Blume–Capel model on the layered tetragonal lattice, with J₁, J₂, J₃, J₄, J₅ and D

The infinite layered tetragonal lattice consists of the integer points (x, y, z), with metric R² = 2x² + 2y² + 3z². Each site has a spin S = 0 or ±1, and H = Σ J SᵢSⱼ + Σ D Sᵢ², counting each pair once, with couplings labelled by symmetry class.

class | R² | example | pairs per site
1 | 2 | (0,0,0) to (1,0,0) | 2
2 | 3 | (0,0,0) to (0,0,1) | 1
3 | 4 | (0,0,0) to (1,1,0) | 2
4 | 5 | (0,0,0) to (1,0,1) | 4
5 | 7 | (0,0,0) to (1,1,1) | 4

Bound the ground-state energy per site, E₀, for (J₁, J₂, J₃, J₄, J₅, D) = (4, −2, 1, −1, 1, 1), (−8, 4, 6, −4, 3, 1), (3, 2, 2, 1, −1, 8) and (−4, 1, 1, 1, 1, 6).

With spatial averages Q = ⟨S²⟩ and C = ⟨SᵢSⱼ⟩, the energy per site is E = 2J₁C₁ + J₂C₂ + 2J₃C₃ + 4J₄C₄ + 4J₅C₅ + DQ. An inequality that holds in every state of a small cluster can be averaged over all the cluster's symmetry images. That makes it a linear constraint on these moments in any configuration, periodic or not. Below, a, b, c, … are the values on a cluster's sites, in order, and brackets give the classes of their pairs. Each step adds a constraint that the last optimum violates, and minimizes E again. The steps were picked from a wider search, with the final certificate known.

For (4, −2, 1, −1, 1, 1), E = Q + 8C₁ − 2C₂ + 2C₃ − 4C₄ + 4C₅. Term by term, E ≥ −20 at the moments (Q, C₁, C₂, C₃, C₄, C₅) = (0, −1, 1, −1, 1, −1).
On the pair a (0,0,0), b (0,0,1) [in class 2], the integer N = a−b has ⟨N⟩ = 0 and ⟨N²⟩ = 2Q − 2C₂, so N(N−1) ≥ 0 gives L₁ = Q − C₂ ≥ 0. It was −1 at the last optimum; now linear programming gives E ≥ −19 at (1, −1, 1, −1, 1, −1).
On the triangle a (1,0,0), b (0,1,0), c (0,0,1) [ab in class 3; ac, bc in 4], (a+b−2c)(a+b−2c−1) ≥ 0 gives L₂ = 3Q + C₃ − 4C₄ ≥ 0. It was −2; now E ≥ −17 at (1, −1, 1, −1, 1/2, −1).
On (0,0,0), (1,0,0), (0,0,1) [ab in 1; ac in 2; bc in 4], (a+b−2c)(a+b−2c−1) ≥ 0 gives L₃ = 3Q + C₁ − 2C₂ − 2C₄ ≥ 0. It was −1; now E ≥ −16 at (1, −1, 1/2, −1, 1/2, −1).
On the sites of L₃, ab − ac − bc ≥ −1 in all 3³ states, so L₄ = 1 + C₁ − C₂ − C₄ ≥ 0. It was −1; now E ≥ −14 at (1, −1, −1/2, −1, 1/2, −1).
On (0,0,0), (1,1,0), (0,0,1) [ac in 2; ab in 3; bc in 5], ab + ac + bc ≥ −1 in all 3³ states, so L₅ = 1 + C₂ + C₃ + C₅ ≥ 0. It was −3/2; now E ≥ −35/3 at (1/3, −1, 1/3, −1/3, −1/3, −1).
On (0,0,0), (1,1,1) [in class 5], a² + b² + 2ab ≥ 0 in all 3² states, so L₆ = Q + C₅ ≥ 0. It was −2/3; now E ≥ −11 at (1, −1, 1, −1, −1, −1).
The certificate is E + 11 = 4L₄ + 2L₅ + L₆ + 4(1 + C₁) + (1 + C₅), in which no term is negative. From above, a search of periodic cells suggests S = −1 where x + y + z ≡ 0 mod 2; otherwise S = +1 (2-site cell). Per cell SᵢSⱼ sums to −4 over 4, −2 over 2, 4 over 4, 8 over 8 and −8 over 8 pairs, and the moments are (1, −1, −1, 1, 1, −1), so E₀ = −11.
Relative to the ordering energy (a uniformly random configuration’s energy minus this one’s), 2/3 + 11 = 35/3, the gap went 77%, 69%, 51%, 43%, 26%, 5.7%, 0, and dropping one constraint reopens it to 34% (L₄), 26% (L₅) or 5.7% (L₆). The simpler choice of S = 0 everywhere has moments (0, 0, 0, 0, 0, 0), so the certificate's nonzero terms are L₄ = 1, L₅ = 1, 1 + C₁ = 1 and 1 + C₅ = 1, and it lies 4·1 + 2·1 + 4·1 + 1 = 11 above the lower bound.

For (−8, 4, 6, −4, 3, 1), E = Q − 16C₁ + 4C₂ + 12C₃ − 16C₄ + 12C₅. With L₁ to L₆, E ≥ −43 at (1, 1, 1, −1, 1/2, −1).
On (0,0,0), (1,0,0), (0,1,0) [ab, ac in 1; bc in 3], (2a−b−c)(2a−b−c−1) ≥ 0 gives L₇ = 3Q − 4C₁ + C₃ ≥ 0. It was −2; now E ≥ −35 at (1, 1, −1, 1, 1, −1).
On (0,0,0), (0,1,0), (1,0,1) [ab in 1; ac in 4; bc in 5], −ab − ac + bc ≥ −1 in all 3³ states, so L₈ = 1 − C₁ − C₄ + C₅ ≥ 0. It was −2; now E ≥ −27 at (1, 1/2, 0, −1, 1/2, 0).
On the sites of L₂, ab − ac − bc ≥ −1 in all 3³ states, so L₉ = 1 + C₃ − 2C₄ ≥ 0. It was −1; now E ≥ −23 at (1, 1/2, 1/2, −1, 0, −1/2).
On the square a (0,0,0), b (1,0,0), c (0,1,0), d (1,1,0) [ab, ac, bd, cd in 1; ad, bc in 3], N = a−b−c+d has ⟨N⟩ = 0 and ⟨N²⟩ = 4Q − 8C₁ + 4C₃, so N(N−1) ≥ 0 gives L₁₀ = Q − 2C₁ + C₃ ≥ 0. It was −1; now E ≥ −19 at (1, 1/2, −1, 0, 1/2, 0).
The certificate is E + 19 = 4L₅ + 8L₈ + 4L₉ + 4L₁₀ + 3(1 − Q). Take S = −1 where y ≡ 0 mod 2; otherwise S = +1 (2-site cell). Per cell SᵢSⱼ sums to 0 over 4, 2 over 2, −4 over 4, 0 over 8 and −8 over 8 pairs, and the moments are (1, 0, 1, −1, 0, −1), so E₀ = −19.
Relative to the ordering energy, 2/3 + 19 = 59/3, the gap went 122%, 81%, 41%, 20%, 0, and dropping one constraint reopens it to 41% (L₅), 81% (L₈), 20% (L₉) or 20% (L₁₀). The simpler choice of S = +1 everywhere has moments (1, 1, 1, 1, 1, 1), so the certificate's nonzero term is L₅ = 4, and it lies 4·4 = 16 above the lower bound.

For (3, 2, 2, 1, −1, 8), E = 8Q + 6C₁ + 2C₂ + 4C₃ + 4C₄ − 4C₅. With L₁ to L₁₀, E ≥ −20 at (0, −1, −1, −1, −1, 1).
On the sites of L₆, (b−a)(b−a−1) ≥ 0 gives L₁₁ = Q − C₅ ≥ 0. It was −1; now E ≥ −14 at (0, −1, 0, −1, −1, 0).
On (0,0,0), (1,0,0) [in class 1], a² + b² + 2ab ≥ 0 in all 3² states, so L₁₂ = Q + C₁ ≥ 0. It was −1; now E ≥ −12 at (1, −1, −1, −1, −1, 1).
On the sites of L₇, b² + c² + ab + ac + 2bc ≥ 0 in all 3³ states, so L₁₃ = Q + C₁ + C₃ ≥ 0. It was −1; now E ≥ −8 at (1, −1, −1, 0, −1, 1).
On the sites of L₃, ab + ac + bc ≥ −1 in all 3³ states, so L₁₄ = 1 + C₁ + C₂ + C₄ ≥ 0. It was −2; now E ≥ −4 at (0, 0, 0, 0, −1, 0).
On the tetrahedron a (0,0,0), b (1,1,0), c (1,0,1), d (0,1,1), add these lines, whose means follow the arrows:
  a² + b² + c² + d² → 4Q
  2(ab + cd) → 4C₃
  2(ac + ad + bc + bd) → 8C₄
Over 3⁴ states the least sum is 0, so L₁₅ = Q + C₃ + 2C₄ ≥ 0. It was −2; now E ≥ −3 at (1, −1, 1/2, 0, −1/2, 1).
On the sites of L₈, b² + c² + ab − ac − 2bc ≥ 0 in all 3³ states, so L₁₆ = 2Q + C₁ − C₄ − 2C₅ ≥ 0. It was −1/2; now E ≥ −2 at (0, 0, −1, 0, 0, 0).
The certificate is E + 2 = 2L₁₃ + 2L₁₄ + 2L₁₅ + 2L₁₆. Take S = −1 where y + z ≡ 0 mod 2; otherwise S = +1 (2-site cell). Per cell SᵢSⱼ sums to 0 over 4, −2 over 2, −4 over 4, 0 over 8 and 8 over 8 pairs, and the moments are (1, 0, −1, −1, 0, 1), so E₀ = −2.
Relative to the ordering energy, 16/3 + 2 = 22/3, the gap went 245%, 164%, 136%, 82%, 27%, 14%, 0, and dropping one constraint reopens it to 27% (L₁₃), 41% (L₁₄), 27% (L₁₅) or 14% (L₁₆). The simpler choice of S = 0 everywhere has moments (0, 0, 0, 0, 0, 0), so the certificate's nonzero term is L₁₄ = 1, and it lies 2·1 = 2 above the lower bound.

For (−4, 1, 1, 1, 1, 6), E = 6Q − 8C₁ + C₂ + 2C₃ + 4C₄ + 4C₅. With L₁ to L₁₆, E ≥ −9 at (1, 1, −1, 1, −1, −1).
The certificate is E + 9 = 2L₆ + 4L₁₀ + (1 + C₂) + 2(1 − C₃) + 4(1 + C₄) + 2(1 + C₅). Take S = −1 where z ≡ 0 mod 2; otherwise S = +1 (2-site cell). Per cell SᵢSⱼ sums to 4 over 4, −2 over 2, 4 over 4, −8 over 8 and −8 over 8 pairs, which matches the optimum, so E₀ = −9.
For general couplings the multipliers are J₁ + D on L₆, −J₁ on L₁₀, J₂ on (1 + C₂), −J₁ − 2J₃ on (1 − C₃), 4J₄ on (1 + C₄) and 4J₅ − J₁ − D on (1 + C₅). Varying D alone, the proof holds for 4 ≤ D ≤ 8.

The searches whose results were kept took 0.2 s, with candidate clusters and inequalities already listed.